Intermediate Hamiltonians for the cut-off Coulomb potential

In the continuum in three dimensions, H = −½∇² + V(r) in atomic units, with V(r) = −1/(r + 5). Bound the lowest level E with ℓ = 0 and with ℓ = 1, by splitting off a solvable Coulomb Hamiltonian H₀ and projecting the rest on N functions. Errors, in brackets, are relative to the binding energy.

Bounds are rounded outwards (lower ones down, upper ones up), and the Sturmians' κ and Z in the safe direction. Errors come from the printed numbers.

Write H = H₀ + W with W > 0. By Cauchy–Schwarz, W ≥ Σ|i⟩(B⁻¹)ᵢⱼ⟨j| for any N functions, where Bᵢⱼ = ⟨i|1/W|j⟩. Bazley takes H₀'s lowest eigenstates, so the levels are bounded below by those of an N×N matrix, but capped at the first level of H₀ that is left out. Ritz's upper bound uses ⟨i|W|j⟩ in place of B⁻¹. Integrals and eigenvalues are enclosed in interval arithmetic, and errors are measured from the middle of a validated node count's interval. The tables give that matrix's lowest eigenvalue, the cap, and the resulting bounds.

For ℓ = 0, −0.0706702803 < E < −0.0706702802, and the next level is between −0.03612 and −0.03611. The base potential −1/r leaves W = 5/(r(5 + r)), with 1/W = r + 0.2r². H₀'s levels begin −0.5, −1/8 and −1/18, and its first two reduced radial functions are r e^(−r) and (1 − r/2)r e^(−r/2). In the first, ⟨1/W⟩ = 2.1, whose inverse 0.476190 replaces ⟨W⟩ ≈ 0.843667. For N = 2, with normalized functions, B ≈ [[2.10000, −1.15465], [−1.15465, 14.4000]] and B⁻¹ ≈ [[0.498153, 0.0399439], [0.0399439, 0.0726473]].
N | matrix's lowest | cap | lower | Ritz | lower, next level
1 | −0.02381 | −1/8 | −0.1250 (77%) | 0.344 (587%) | −0.1250 (246%)
2 | −0.07436 | −1/18 | −0.0744 (5.3%) | −0.0674 (4.6%) | −0.0556 (54%)
3 | −0.07378 | −1/32 | −0.0738 (4.4%) | −0.0692 (2.1%) | −0.0384 (6.3%)
4 | −0.07369 | −0.02 | −0.0737 (4.3%) | −0.0692 (2.1%) | −0.0378 (4.7%)
6 | −0.07364 | −1/98 | −0.0737 (4.3%) | −0.0693 (1.9%) | −0.0376 (4.1%)
The cap sets the lower bound on E at N = 1.

The deeper base −2.6/r, tuned for N = 6, has the levels −3.38, −0.845 and −169/450. In its lowest state, ⟨1/W⟩ ≈ 0.233659, whose inverse 4.27974 replaces ⟨W⟩ ≈ 6.58008. For N = 2, with normalized functions, B ≈ [[0.2336593, −0.09321596], [−0.09321596, 1.022602]] and B⁻¹ ≈ [[4.44124, 0.404845], [0.404845, 1.01480]].
N | matrix's lowest | cap | lower | Ritz | lower, next level
1 | 0.8997 | −0.845 | −0.845 (1100%) | 3.21 (4640%) | −0.845 (2240%)
2 | 0.01339 | −169/450 | −0.376 (432%) | 0.071 (200%) | −0.376 (941%)
3 | −0.06431 | −0.21125 | −0.212 (200%) | −0.0577 (18%) | −0.212 (487%)
4 | −0.071184 | −0.1352 | −0.1352 (91%) | −0.06986 (1.1%) | −0.1352 (274%)
6 | −0.071346 | −169/2450 | −0.07135 (0.96%) | −0.07025 (0.59%) | −0.0690 (91%)
The cap sets the lower bound on E at N = 1, 2, 3 and 4.

Bound Coulomb states are not complete, but the Sturmians Sₙ, which are r e^(−κr) times Laguerre polynomials orthonormal in the weight 1/r, are. With a base −Z/r, they make H₀ + ½κ² diagonal, with entries κ(n + 1) − Z for n = 0, 1, …. Projecting W on Sₙ/r then proves E ≥ −½κ² if that diagonal plus B⁻¹ is positive, and no omitted entry is negative. Any Z ≥ 1 keeps W positive, and Z is taken about as large as the omitted entries allow. The Ritz column uses its own κ, at which −½κ² is its result. For N = 1, κ = 0.5 and Z = 1 give the entries −0.5 and 0, and B⁻¹ ≈ 0.714286 lifts the first to 0.21. For N = 2, κ = 0.375968 and Z = 1.12 give the entries −0.744032, −0.368064 and 0.007904. Then B ≈ [[1.284305024, −0.2559830912], [−0.2559830912, 1.619706871]], and the sum [[0.05992428, 0.1270595], [0.1270595, 0.2694125]] has determinant 2.3×10⁻⁷.
N | κ | Z | lower | Sturmian Ritz | time
1 | 0.5 | 1 | −0.1250 (77%) | −0.0561 (21%) | 20 ms
2 | 0.375968 | 1.12 | −0.0706760 (0.0081%) | −0.07033 (0.48%) | 0.1 s
3 | 0.375952941 | 1.5 | −0.070670307 (0.000038%) | −0.0706689 (0.0020%) | 0.3 s
From below, two Sturmians beat the best result with six bound states.

For ℓ = 1, −0.0434584036 < E < −0.0434584035, and the next level is between −0.025659 and −0.025658. With the base −1/r, H₀'s levels begin −1/8, −1/18 and −1/32, and its first two reduced radial functions are r²e^(−r/2) and (1 − r/6)r²e^(−r/3). In the first, ⟨1/W⟩ = 11, whose inverse 0.0909091 replaces ⟨W⟩ ≈ 0.145256. For N = 2, with normalized functions, B ≈ [[11.0000, −6.86555], [−6.86555, 48.5000]] and B⁻¹ ≈ [[0.0997195, 0.0141161], [0.0141161, 0.0226168]].
N | matrix's lowest | cap | lower | Ritz | lower, next level
1 | −0.03409 | −1/18 | −0.0556 (28%) | 0.0203 (147%) | −0.0556 (117%)
2 | −0.043736 | −1/32 | −0.04374 (0.65%) | −0.04326 (0.46%) | −0.0313 (22%)
3 | −0.043655 | −0.02 | −0.04366 (0.46%) | −0.04330 (0.36%) | −0.02598 (1.3%)
4 | −0.043647 | −1/72 | −0.04365 (0.44%) | −0.04330 (0.36%) | −0.02584 (0.71%)
6 | −0.043645 | −1/128 | −0.04365 (0.44%) | −0.04330 (0.36%) | −0.02580 (0.55%)
The cap sets the lower bound on E at N = 1.

The deeper base −2.3/r, tuned for N = 6, has the levels −0.66125, −529/1800 and −529/3200. In its lowest state, ⟨1/W⟩ ≈ 1.106133, whose inverse 0.904050 replaces ⟨W⟩ ≈ 1.18070. For N = 2, with normalized functions, B ≈ [[1.106133, −0.4468944], [−0.4468944, 3.098775]] and B⁻¹ ≈ [[0.959985, 0.138446], [0.138446, 0.342674]].
N | matrix's lowest | cap | lower | Ritz | lower, next level
1 | 0.2428 | −529/1800 | −0.294 (577%) | 0.520 (1300%) | −0.294 (1050%)
2 | −0.01275 | −529/3200 | −0.166 (282%) | 0.0039 (109%) | −0.166 (547%)
3 | −0.04093 | −0.1058 | −0.1058 (143%) | −0.0392 (9.8%) | −0.1058 (312%)
4 | −0.0434174 | −529/7200 | −0.0735 (69%) | −0.04335 (0.25%) | −0.0735 (186%)
6 | −0.04346209 | −529/12800 | −0.0434621 (0.0085%) | −0.0434547 (0.0085%) | −0.0414 (61%)
The cap sets the lower bound on E at N = 1, 2, 3 and 4.

With Sturmians, the entries are κ(n + 2) − Z. For N = 1, κ = 0.334 and Z = 1 give the entries −0.332 and 0.002, and B⁻¹ ≈ 0.455041 lifts the first to 0.12. For N = 2, κ = 0.2948208 and Z = 1.17 give the entries −0.5803584, −0.2855376 and 0.0092832. Then B ≈ [[1.655775616, −0.3260076715], [−0.3260076715, 1.922890664]], and the sum [[0.044444732, 0.10592938], [0.10592938, 0.25247208]] has determinant 2.0×10⁻⁸.
N | κ | Z | lower | Sturmian Ritz | time
1 | 0.334 | 1 | −0.0558 (28%) | −0.0383 (12%) | 40 ms
2 | 0.2948208 | 1.17 | −0.0434597 (0.0030%) | −0.043409 (0.11%) | 0.2 s
3 | 0.294816627 | 1.47 | −0.043458422 (0.000042%) | −0.04345770 (0.0016%) | 0.3 s
From below, two Sturmians beat the best result with six bound states.